Casimir bounds for Ni₃Mn₃ as a sawtooth ring of 3 triangles

Sites 1, 3, 5 are Ni²⁺ (s = 1); sites 2, 4, 6 are Mn²⁺ (s = 5/2). H = Σ J Sᵢ·Sⱼ over 9 bonds (model values, cm⁻¹):
J = 20 on 1–3, 1–5, 3–5
J = 4 on 1–2, 1–6, 2–3, 3–4, 4–5, 5–6
Bound E₀, the lowest of its 5832 energies, by splitting H into solvable pieces.

Bounds are rounded outwards (lower ones down, upper ones up). Gaps, the slack and its shares come from the printed numbers.

If H is a sum of pieces, E₀ is at least the sum of their lowest eigenvalues. S(A) sums the spins on the sites A, so S(A)² = Σ s(s+1) + 2Σ Sᵢ·Sⱼ. Two such spins of sizes a and b, coupled to c (written a ⊗ b → c), have S(A)·S(B) = [c(c+1) − a(a+1) − b(b+1)]/2. Images are under the 6 symmetries generated by (2 6)(3 5) and (1 3)(4 6).

Minimizing each bond, E₀ ≥ −6×4×1×(5/2 + 1) − 3×20×1×(1 + 1) = −204. That would need S₁·S(2,3,5,6) = −2×3.5 − 2×2 = −11, below its minimum −8.

A star is a site with some of its neighbours. A linear program shares the couplings among stars:
  4 S₁·S(2,3,5) ≥ −4×1×(9/2 + 1) = −22; likewise S₁·S(3,5,6), S₃·S(1,2,5), S₃·S(1,4,5), S₅·S(1,3,4) and S₅·S(1,3,6)
  2 S₁·S(3,5) ≥ −2×1×(2 + 1) = −6; likewise S₃·S(1,5) and S₅·S(1,3)
Pairs in several pieces get their full J: 4×4 + 2×2 = 20 on 1–3 (and pairs equivalent by symmetry). So E₀ ≥ −6×22 − 3×6 = −150. No weights do better: ⟨Sᵢ·Sⱼ⟩ = −2.5 on 1–2, 1–6, 2–3, 3–4, 4–5, 5–6; −1.5 on 1–3, 1–5, 3–5 obeys all such inequalities at this energy. But it makes S(1,3,5)² = 6 + 2×(−3×1.5) = −3, below its minimum 0.

Adding triangles:
  2 S(1,2,3)² ≥ 2×(1/2)×(3/2) = 1.5; likewise S(1,5,6)² and S(3,4,5)²
  8 S(1,3,5)² ≥ 0
Pairs in several pieces get their full J: 16 + 4 = 20 on 1–3 (and pairs equivalent by symmetry). Subtract the squares' s(s+1) terms, 36×2 + 6×8.75 = 124.5. So E₀ ≥ 3×1.5 − 124.5 = −120. Bicliques such as S(1,3)·S(2,5) gain nothing.

S(A)², S(B)² and S(A)·S(B) commute, so mixed pieces are solvable too, bonded or not:
  4 S(1,3)·S(2,5) + 6 S(1,3)² is least at 1 ⊗ 7/2 → 5/2: 4×(−4.5) + 6×2 = −6 [3 images]
Pairs in several pieces get their full J: 12 + 2×4 = 20 on 1–3 (and pairs equivalent by symmetry). Subtract the squares' s(s+1) terms, 36×2 = 72. So E₀ ≥ −3×6 − 72 = −90.

Any state's mean energy bounds E₀ from above. A collinear state with 2, 5 down frustrates 1–3, 1–6, 3–4 and gives −2×20 − 4×10 + 2×10 + 20 = −40. In a coupled state Sᵢ acts as gᵢS(A) (projection theorem), with g = 1 at first. Joining A to B adds the energy K times the product S(A)·S(B), where K = Σ J gᵢgⱼ over the bonds between them:
  Align S(1,4) to 7/2: g = 2/7 for s = 1 and 5/7 for s = 5/2.
  Align S(3,6) to 7/2: g = 2/7 for s = 1 and 5/7 for s = 5/2.
  S(1,4) with S(3,6), 7/2 ⊗ 7/2 → 3: product (12 − 15.75 − 15.75)/2 = −9.75, K = 20×(2/7)×(2/7) + 2×4×(2/7)×(5/7) = 160/49, energy −1560/49; g scales by 1/2 and 1/2.
  S(1,3,4,6) with S₅, 3 ⊗ 1 → 2: product (6 − 12 − 2)/2 = −4, K = 2×20×(1/7) + 2×4×(5/14) = 60/7, energy −240/7; g scales by (12 − 4)/6 = 4/3 and −1/3.
  S(1,3,4,5,6) with S₂, 2 ⊗ 5/2 → 1/2: product (0.75 − 6 − 8.75)/2 = −7, K = 2×4×(4/21) = 32/21, energy −32/3.
So E₀ ≤ −1560/49 − 240/7 − 32/3 < −76.789, with S = 1/2.

method | certified E₀ | relative gap to −79.971
9 bonds | ≥ −204.000 | 155%
+ 36 stars | ≥ −150.000 | 88%
+ 4 triangles | ≥ −120.000 | 50%
+ 3 bicliques | ≥ −120.000 | 50%
3 pieces as above | ≥ −90.000 | 13%
SDP, ⟨O†O⟩ ≥ 0 for O linear in the spins (4 moments, <0.1 s) | ≥ −110.200 | 38%
SDP, O quadratic (30 moments, <0.1 s) | ≥ −81.577 | 2.0%
collinear | ≤ −40.000 | 50%
coupled | ≤ −76.789 | 4.0%
diagonalization (blocks ≤ 120, <0.1 s) | −79.972 to −79.971 | 0

Uncertified ⟨Sᵢ·Sⱼ⟩, averaged over images, in one of the degenerate ground states (coupled state in brackets): −1.36 (−1.58) on 1–2, −0.79 (−0.65) on 1–3. The last split's slack, −79.971 + 90 = 10.029, divides among its pieces by how far their means in that state (from unrounded correlations) exceed their minima:
piece | mean | minimum | share with images
4 S(1,3)·S(2,5) + 6 S(1,3)² | −2.66 | −6 | 100%

Diagonalization finds S = 1/2 for the ground state. It puts other total spins, led by 3/2, above −79.525, so at least 0.446 cm⁻¹ higher.